The spectral gap from a supersymmetric partner

On the line let W = x³/2 + x² + x/2 and H₋ = −d²/dx² + W² − W′. Its gap Δ is the slowest relaxation rate of the diffusion dX = −2W(X)dt + √2·dB. Bound Δ.

Bounds are rounded outwards (lower ones down, upper ones up). Percentages come from the rounded numbers as printed.

With Q = d/dx + W, H₋ = Q†Q annihilates the normalizable exp(−∫W). QQ† has the same spectrum without that zero, so Δ is the lowest level of H = QQ† = −d²/dx² + V, with V = W² + W′. Here V = x⁶/4 + x⁵ + 3x⁴/2 + x³ + 7x²/4 + 2x + 1/2.

The Bakry–Émery bound Δ ≥ inf 2W′ says nothing, as 2W′ = 3x² + 4x + 1 gets down to about −0.33.

For real w(x), integrating ‖ψ′ + wψ‖² by parts gives H = A†A + U, with A = d/dx + w and U = V + w′ − w². As A†A ≥ 0, Δ ≥ inf U, and a number lies under U if the difference can be written with no negative term.

With w = ax², U = x⁶/4 + x⁵ + (3/2 − a²)x⁴ + x³ + 7x²/4 + (2a + 2)x + 1/2, and inf U is largest near a = −0.582. For w = −x²/2,
  w′ = −x and w² = x⁴/4
  U = x⁶/4 + x⁵ + 5x⁴/4 + x³ + 7x²/4 + x + 1/2
  U − 5/16 = (1/4)x⁴(x + 2)² + (x + 1/2)²[(1/4)(x + 3/2)² + 1/8] + (1/4)(x + 1/4)² ≥ 0
so Δ ≥ 5/16 > 0.312.

With w = bx + a, U = x⁶/4 + x⁵ + 3x⁴/2 + x³ + (7/4 − b²)x² + (2 − 2ab)x − a² + b + 1/2, and inf U is largest near a = 0.820 and b = 1.23. For w = 61x/50 + 41/50,
  w′ = 61/50 and w² = 3721x²/2500 + 2501x/1250 + 1681/2500
  U = x⁶/4 + x⁵ + 3x⁴/2 + x³ + 327x²/1250 − x/1250 + 2619/2500
  U − 419/400 = (1/625)(x − 1/4)² + (1/4)x²(x² + 2x + 1)² + x²/100 ≥ 0
so Δ ≥ 419/400 > 1.047.

No orthogonality is needed for an upper bound on the partner. Take ψ = φ = e^(−3(x + 2/3)²/4), so that ψ′/φ = −3x/2 − 1. Averaging over the normalized φ², x is Gaussian with mean −2/3 and variance 1/3, so ⟨x⟩ = −2/3, ⟨x²⟩ = 7/9, ⟨x³⟩ = −26/27, ⟨x⁴⟩ = 115/81, ⟨x⁵⟩ = −542/243 and ⟨x⁶⟩ = 2809/729. Then
  kinetic = ⟨9x²/4 + 3x + 1⟩ = 7/4 − 2 + 1 = 3/4
  potential = ⟨x⁶/4 + x⁵ + 3x⁴/2 + x³ + 7x²/4 + 2x + 1/2⟩ = 2809/2916 − 542/243 + 115/54 − 26/27 + 49/36 − 4/3 + 1/2 = 623/1458
and Δ ≤ 3/4 + 623/1458 = 3433/2916 < 1.178.

So 1.047 ≤ Δ ≤ 1.178, a gap of 11% of Δ itself. Numerically (uncertified) Δ ≈ 1.1622. On the same scale the lower bounds 0.312 and 1.047 miss it by 73% and 9.9%, and the upper by 1.4%.